Three biased qubits on a chain with Heisenberg exchange, and one mode with rotating-wave coupling

With Pauli matrices X, Y, Z and an untruncated oscillator a, in units of a's quantum,
H = 0.5(X₁ + Z₁ + X₂ + Z₂ + X₃ + Z₃) + X₁X₂ + Y₁Y₂ + Z₁Z₂ + X₂X₃ + Y₂Y₃ + Z₂Z₃ + a†a + [(0.8(X₁ − X₃) − 0.8i(Y₁ − Y₃))a† + h.c.].
Bound the ground energy E from below, by sums of squares and by constraints on the ground state's moments.

Bounds are rounded outwards (lower ones down, upper ones up). Gaps and percentages come from the printed numbers, unless stated otherwise.

H is real and commutes with the relabelling (3 → 1, 1 → 3, a → −a). A Ritz state with up to 6 quanta gives E ≤ −4.9647992, which is S ≈ 0.258 below the uncoupled level at −4.707. Dropping the square A†A with A = 0.8(X₁ − X₃) − 0.8i(Y₁ − Y₃) + a leaves −2.56 + 0.5(X₁ + X₂ + Z₂ + X₃) − 0.78(Z₁ + Z₃) + X₁X₂ + Y₁Y₂ + Z₁Z₂ + X₂X₃ + Y₂Y₃ + Z₂Z₃ + 1.28(X₁X₃ + Y₁Y₃), so E ≥ −7.6971, a gap of 11 S.

Any other squares A†A may be dropped too, if what remains acts on the qubits alone. Letting A combine a, a† and qubit operators of the same symmetry gives −5.3483, closing 86% of that gap. Further terms in A, the best pair first, with the runners-up in brackets:
X₂a and X₂a†: −5.2446, 90% closed (in their place, the pair with Z₂a would reach about −5.2746 and that with Z₁Z₂Z₃a −5.2858).
iY₂a and iY₂a†: −5.1954, 92% closed (in their place, the pair with Z₂a would reach about −5.1954 and that with iZ₁Y₂Z₃a −5.2133).
Z₁X₂Z₃a and Z₁X₂Z₃a†: −5.1502, 93% closed (in their place, the pair with iZ₁Y₂Z₃a would reach about −5.1510 and that with X₁X₂X₃a −5.1684).
(Z₁a + Z₃a) and (Z₁a† + Z₃a†): −4.96545, 99.98% closed (in their place, the pair with (Z₁X₂a + X₂Z₃a) would reach about −4.96553 and that with (i(Z₁Y₂a + Y₂Z₃a)) −4.96558).

Pruned and rounded, such a certificate is H = R + Σ Qᵢⱼvᵢ†vⱼ, with Q positive semidefinite and given by its lower triangle:
v = (i(Y₁ − Y₃), X₁X₂ − X₂X₃, i(X₁Y₂ − Y₂X₃), i(Y₁X₂ − X₂Y₃), Y₁Y₂ − Y₂Y₃, Y₁Y₂Z₃ − Z₁Y₂Y₃, X₂a, X₂a†, iY₂a, iY₂a†),
Q = [0.015; 0.063, 0.319; 0.008, 0, 0.341; 0.015, 0.061, 0.109, 0.049; −0.072, −0.394, 0.23, −0.001, 0.647; 0.012, 0.049, 0.088, 0.038, −0.001, 0.032; 0.039, 0.194, 0.026, 0.045, −0.223, 0.037, 0.122; 0.039, 0.194, 0.026, 0.045, −0.223, 0.037, 0.12, 0.122; −0.045, −0.27, 0.35, 0.062, 0.572, 0.05, −0.138, −0.138, 0.593; 0.045, 0.218, 0.062, 0.062, −0.228, 0.05, 0.138, 0.138, −0.12, 0.163].
Expanding reproduces H's terms with oscillators, for example:
X₁a: 0.194 + 0.194 + 0.35 + 0.062 = 0.8
iY₁a: −0.045 + 0.045 + 0.572 + 0.228 = 0.8
a†a: 0.122 + 0.122 + 0.593 + 0.163 = 1
X₁Z₂a: 0.27 − 0.218 − 0.026 − 0.026 = 0
iY₁X₂a: −0.039 + 0.039 = 0
Y₁Y₂a: −0.045 + 0.045 = 0
iY₁Z₂a: 0.062 − 0.062 + 0.223 − 0.223 = 0
iY₁Z₃a: 0.05 − 0.05 = 0
iY₁Z₂Z₃a: −0.037 + 0.037 = 0
a²: 0.12 − 0.12 = 0
What remains is R = −3.091 + 0.5(X₁ + X₃) + 0.164(Z₁ + Z₃) + 0.44X₂ + 0.78Z₂ + X₁X₂ + Y₁Y₂ + X₂X₃ + Y₂Y₃ + 0.126(Z₁X₂ + X₂Z₃) − 0.082(Z₁Z₂ + Z₂Z₃) + 1.384X₁X₃ + 1.07Y₁Y₃ − 0.352Z₁Z₃ + 0.04(X₁Y₂Y₃ + Y₁Y₂X₃) + 0.06Y₁X₂Y₃ + 0.192Y₁Z₂Y₃ + 0.196Z₁Z₂Z₃, whose lowest eigenvalue gives E ≥ −5.741. This short version closes 72% of the first gap.

Allowing every A that is linear in the oscillator is the same as minimizing ⟨H⟩ over moments of degree 2 with all ⟨A†A⟩ ≥ 0, and gives −4.96492. An eigenstate also has ⟨[H, O]⟩ = 0, which that optimum violates. Of the most violated cases, these four gain most, with shares from unrounded bounds:
[H, X₁a] = −0.8 − 0.8Z₁ + 0.8X₁X₃ − 0.8iX₁Y₃ − X₁a + iY₁a + 2i(Y₁Z₂a − Z₁Y₂a) + 1.6(Z₁a² − Z₁a†a) has the mean 0.0050. Imposed alone, it closes 10% of what is left.
[H, iY₂a²] = −1.6i(X₁Y₂a − Y₂X₃a) − 1.6(Y₁Y₂a − Y₂Y₃a) + X₂a² − Z₂a² − 2iY₂a² − 2(X₁Z₂a² − Z₁X₂a² − X₂Z₃a² + Z₂X₃a²) has the mean −0.0087. Imposed alone, it closes 5.9% of what is left.
[H, X₁Z₂a] = −0.8Z₂ − 0.8Z₁Z₂ + 0.8X₁Z₂X₃ − 0.8iX₁Z₂Y₃ + 2i(Y₁a − Y₂a) − i(X₁Y₂a − Y₁Z₂a) − X₁Z₂a + 2i(X₁X₂Y₃a − X₁Y₂X₃a) + 1.6(Z₁Z₂a² − Z₁Z₂a†a) has the mean −0.0037. Imposed alone, it closes 4.9% of what is left.
[H, iY₁a] = −0.8 − 0.8Z₁ + 0.8iY₁X₃ + 0.8Y₁Y₃ + X₁a − Z₁a − iY₁a + 2(X₁Z₂a − Z₁X₂a) − 1.6(Z₁a² + Z₁a†a) has the mean −0.0046. Imposed alone, it closes 4.8% of what is left.
A ground state has ⟨O†[H, O]⟩ ≥ 0 as well, since O cannot lower its energy. One case limits the fourth moment:
O = a²: ⟨1.6(X₁a†²a − X₃a†²a) − 1.6i(Y₁a†²a − Y₃a†²a) + 2a†²a²⟩ ≤ 0.

In the table O runs over the products whose commutator fits the degree, and ⟨Oᵢ†[H, Oⱼ]⟩ is a positive matrix. A row keeps the bound from a subset of its constraints if that came out higher.
constraints | moments | lower bound | gap/S | time
degree 2: squares | 111 | −4.96492 | 4.7e-4 | 20 ms
and [H, O] | 111 | −4.964815 | 6.1e-5 | 30 ms
and O†[H, O] | 111 | −4.9648047 | 2.1e-5 | 0.3 s
degree 4: squares alone | 263 | −4.96492 | 4.7e-4 | 0.2 s
and O†[H, O] for O = a² | 263 | −4.964812 | 5.0e-5 | 0.2 s
and [H, O] | 263 | −4.9648008 | 6.2e-6 | 0.2 s
and O†[H, O] | 263 | −4.9648008* | 6.2e-6 | 6 s
*Proved, but the solver was too inaccurate to tell whether these constraints give more.
Squares of degree 4 alone gain nothing, as their quartic terms cannot cancel. The solver's residuals are bounded with the ground state's ‖aᵏψ‖ ≤ 3.2ᵏ, which follows from taking those powers for O. Maximizing ⟨H⟩ under the last row's constraints gives E ≤ −4.9622 with no trial state.

With ⟨H⟩ held below the Ritz bound, the sixth row encloses these moments of the equal mixture of ground states:
moment | first row's optimum (uncertified) | proved
⟨X₁⟩ | −0.541 | [−0.5418, −0.5417]
⟨Z₁⟩ | −0.025 | [−0.0256, −0.0255]
⟨X₂⟩ | 0.146 | [0.1472, 0.1474]
⟨Z₂⟩ | −0.167 | [−0.1668, −0.1667]
⟨X₁X₂⟩ | −0.540 | [−0.5410, −0.5409]
⟨Y₁Y₂⟩ | −0.578 | [−0.5778, −0.5777]
⟨Z₁Z₂⟩ | −0.592 | [−0.5923, −0.5922]
⟨X₁a⟩ | −0.224 | [−0.2210, −0.2209]
⟨iY₁a⟩ | −0.132 | [−0.1335, −0.1334]